Error bounds on the local spin of N in triplet CN⁺

CN⁺ has a bond of 1.23 Å, with z pointing from C to N. Ĥ is the Coulomb Hamiltonian of 8 electrons (4 more are frozen) in 8 orbitals: 3σ² 4σ² 1π³ 5σ¹ of Hartree–Fock (ROHF) in cc-pVTZ, and the 3 virtual combinations closest to the STO-3G space. Its rounded integrals define a finite-basis problem, not the continuum one. Energies are in mEh, with totals counted from E(ROHF) = −91.764 Eh. The spin-averaged Fock levels are 3σ −1633 (59% on N), 4σ −1017 (88% on N), 1π −893/−669, 5σ −707 (94% on C), 2π −158/−123 and 6σ 502 (54% on C). Percentages are uncertified weights of orbitals on atoms and, below, of vectors in excitations i → a of the ROHF determinant (only the largest are listed).

ψ is the lowest of 592 ³B₂ states (in C₂v), and A is the local spin of N, S² of the electrons in its valence atomic orbitals. Operators are projected on these states. Atomic orbitals are the valence STO-3G functions, projected on the active orbitals and Löwdin-orthogonalized. Enclose ⟨A⟩ in ψ from the means E, a and standard deviations σ, Δ of Ĥ, A in trial states φ: configuration interaction truncated by excitation rank. A sharp floor under the second level may be used. Bounds are rounded outwards. Widths are taken from the printed bounds; other table entries, intermediate steps and diagnostics use unrounded values.

As an exception, ratios quoted in the text come from the printed numbers. Bounds on sin θ are rounded up, and the worst-case cos θ down.

On the ³B₂ states, verified factorizations give A₋ = 0 ≤ A ≤ A₊ = 6. The determinant's Δ² = 1.03² is 25% 1π → 2π, 21% 3σ 1π → 2π 6σ and 21% 1π² → 2π², and its σ² = 447² is 28% 1π² → 2π², 23% 3σ 1π → 2π 6σ and 10% 4σ 1π → 2π 6σ. The second ³B₂ level (69% 4σ → 5σ), rounded down, is β = 17. A verified Cholesky factorization of Ĥ − β plus a rank-one term proves that only ψ lies below it (this step needs the whole matrix, and is not timed below).

Write ψ = φ cos θ + χ sin θ, with χ ⊥ φ. Any admixture of levels above β adds to the spread of φ's energy, so (Temple, Eckart) tan θ ≤ σ/(β − E), which for CISDT is 126.3/(17 + 120.5): at worst, sin θ = 0.6765 and cos θ = 0.7364. If B ⪰ 0 has mean b in φ, Cauchy–Schwarz gives ⟨B⟩ ≥ ⟨ψ|B|φ⟩²/b ≥ (b cos θ − Δ sin θ)²/b for a positive bracket (Weinhold). Here a = 1.484 and Δ = 1.238. For B = A the bracket is 1.484×0.7364 − 1.238×0.6765 = 0.255, so ⟨A⟩ ≥ 0.255²/1.484 ≈ 0.04. For B = 6 − A the bracket is 4.516×0.7364 − 1.238×0.6765 = 2.488, so ⟨A⟩ ≤ 6 − 2.488²/4.516 ≈ 4.63.

The same steps for each trial state, with the milliseconds taken to find it, give:
φ | dimension | ms | E | σ | a | Δ | sin θ ≤ | lower | upper
ROHF | 1 | <0.1 | 0.0 | 447 | 1.169 | 1.03 | 1.000 | A₋ | A₊
CIS | 14 | 0.4 | −6.2 | 442 | 1.159 | 1.03 | 0.999 | A₋ | A₊
CISD | 91 | 1 | −117.1 | 155 | 1.455 | 1.21 | 0.756 | A₋ | 5.07
CISDT | 288 | 7 | −120.5 | 126 | 1.484 | 1.24 | 0.677 | 0.04 | 4.63
CISDTQ | 502 | 22 | −126.3 | 29.4 | 1.521 | 1.27 | 0.201 | 1.00 | 2.19
CISDTQ5 | 582 | 36 | −126.5 | 6.91 | 1.523 | 1.28 | 0.0481 | 1.39 | 1.66

The ROHF value, 1.169, is first excluded by CISDTQ5, and that proves that correlation in this space raises ⟨A⟩ by 0.22 to 0.50. The width at CISDTQ5 is 76% of 0.355, the distance from ROHF's 1.169 to the uncertified true 1.524.

Diagonalization (uncertified) gives E₀ = −126.52 and ⟨A⟩ = 1.5237, and locates the slack. For some of the trial states, the table compares the bound on sin θ that an exact E₀ would allow with the true value, and then shows what the error χ is made of and how much it changes ⟨A⟩:
φ | E − E₀ | Eckart's √((E − E₀)/(β − E₀)) | true sin θ | χ | cosine of χ and (A − a)φ | linear term, sin 2θ ⟨χ, Aφ⟩ | ⟨A⟩ − a
CISDT | 6.1 | 0.21 | 0.058 | 77% quadruples | 0.26 | 0.038 | 0.039
CISDTQ | 0.24 | 0.041 | 0.0088 | 86% 5-fold excitations | 0.10 | 0.0023 | 0.0023
CISDTQ5 | 0.010 | 0.0085 | 0.0015 | 96% 6-fold excitations | 0.054 | 0.00021 | 0.00021

At CISDTQ, the bound on sin θ is 23 times the truth: it allows for an error only 144 above E₀, while the root-mean-square excitation is 3330. For CISDTQ, (A − a)φ is 54% doubles and χ mainly 5-fold excitations, and taking the two as parallel overstates the linear term 10-fold.

With CISDTQ5's sin θ ≤ 0.0481, other observables are bounded too:
observable | range | ROHF | a | Δ | lower | upper
number of promoted electrons, the total occupation of the orbitals that ROHF leaves empty | [0, 6] | 0 | 0.17 | 0.536 | 0.12 | 0.24
spin population of N, n↑ − n↓ on that atom for the largest S_z | [−2, 4] | 0.58 | 0.68 | 1.03 | 0.57 | 0.79

Varying C–N, with new orbitals, CISDTQ5 gives:
C–N | β − E | σ | sin θ ≤ | range | a | Δ | lower | upper
1.10 Å | 146 | 4.84 | 0.0333 | [0, 6] | 1.39 | 1.19 | 1.31 | 1.48
1.23 Å | 144 | 6.91 | 0.0481 | [0, 6] | 1.52 | 1.28 | 1.39 | 1.66
1.40 Å | 135 | 7.88 | 0.0584 | [0, 6] | 1.75 | 1.39 | 1.58 | 1.93
1.70 Å | 100 | 7.70 | 0.0772 | [0, 6] | 2.43 | 1.50 | 2.18 | 2.68
2.00 Å | 83 | 7.05 | 0.0847 | [0, 6] | 3.10 | 1.23 | 2.86 | 3.33